The transverse-field Ising model on a polyhedron of 8 quadrilaterals and 4 pentagons, at Γ = 4

With Pauli matrices on 16 sites, H = C − Γ Σ Xᵢ and C = Σ J ZᵢZⱼ over 26 bonds:
J = 1 on the path 1–2–…–16, 1–4, 1–10, 2–8, 3–6, 4–11, 5–12, 6–14, 7–15, 9–15, 10–16, 13–16
Bound the lowest energy E₀.

Bounds are rounded outwards (lower ones down, upper ones up), and the values g(b) are rounded down before they are summed. Errors come from the printed bounds.

C is least, −22, in 2 configurations, such as {2,4,6,8,10,12,13,15} down, which frustrates 2–8, 12–13. So −22 − 16×4 = −86 ≤ E₀ ≤ −64, the energy with every X = 1. Give each site half of its bonds' energy, of size at most ½Σ|J|. Xᵢ anticommutes with that, so E₀ ≥ −12×√(4² + 1.5²) − 4×√(4² + 2²) ≥ −69.153.

No off-diagonal element is positive, so E₀ ≥ min Hψ/ψ over configurations, for any ψ > 0 (Barta). Take ψ = r^(C/2) with r = 0.8874. If flipping site i raises C by 2bᵢ, then Hψ/ψ = Σ g(bᵢ) with g(b) = −b/2 − 4×0.8874ᵇ, which is at least −4.481 at b = 4, −4.296 at 3, −4.15 at 2, −4.05 at 1, −4 at 0, −4.008 at −1, −4.08 at −2, −4.225 at −3, −4.451 at −4. The worst configuration at 7 of the 23 values of C:
C | configurations | down spins of the worst | Hψ/ψ
−22 | 2 | {2,4,6,8,10,12,13,15} | 4g(4) + 8g(3) + 4g(1) ≥ −68.492
−20 | 8 | {2,4,6,8,10,12,15} | 4g(4) + 7g(3) + 4g(1) + g(−1) ≥ −68.204
−18 | 32 | {2,4,6,10,12,15} | 4g(4) + 6g(3) + 4g(1) + 2g(−1) ≥ −67.916
−8 | 2784 | {1,2,3,5,7,9,11} | g(4) + 5g(3) + 2g(2) + 3g(1) + g(0) + g(−1) + 3g(−3) ≥ −67.094
0 | 10,592 | {2,4,7,12} | g(4) + 3g(3) + 5g(1) + g(−1) + 2g(−2) + 3g(−3) + g(−4) ≥ −66.913
8 | 2848 | {1,3,5} | 3g(3) + g(2) + g(1) + g(0) + g(−1) + g(−2) + 7g(−3) + g(−4) ≥ −67.202
26 | 2 | {} | 12g(−3) + 4g(−4) ≥ −68.504
The other 16 values of C give at least −67.924, so Barta's bound is E₀ ≥ −68.504.

The eigenvector certifies −65.68739 ≤ E₀ ≤ −65.68738. It has mean X ≈ 0.97, and weight ≈ 0.00059 on the 2 minima of C. Optimized Barta and Rayleigh bounds, with sizes counted after symmetry, and errors from that upper end relative to the 1.68738 that it gains below −64:
  log ψ ∝ C (1 parameter): −68.485 (166%) and −65.663 (1.4%)
  a weight per bond (4 parameters): −68.075 (141%) and −65.663 (1.4%)
  + ZᵢZⱼ at distance 2 (13 parameters, 0.2 s): −66.039 (21%) and −65.68649 (0.053%)
  + all ZᵢZⱼ (24 parameters, 0.3 s): −65.822 (8.0%) and −65.68729 (<0.01%)
  + any function of each bᵢ (30 parameters, 0.4 s): −65.731 (2.6%) and −65.68736 (<0.01%)
Minimizing ⟨H⟩ subject only to ⟨O†O⟩ ≥ 0 needs no enumeration. It gives −65.725 (2.2%; 76 moments) with O spanned by 1 and single Paulis, −65.725 (2.2%; 164 moments) with bond ZZ too and −65.68832 (0.056%; 1117 moments, 2 s) with all bond strings.

The two simple lower bounds at other fields, each retuned, with wC shared out among the sites and the rest bounded by C's minimum:
Γ | w | anticommutation ≥ | r | Barta ≥ | E₀ ≤
0.25 | 0.25 | −24.15 | 0.472 | −22.74 | −22.23
1 | 1 | −30.58 | 0.69 | −28.30 | −25.61
3 | 1 | −54.68 | 0.856 | −53.77 | −50.31
10 | 1 | −162.14 | 0.9518 | −161.91 | −160.65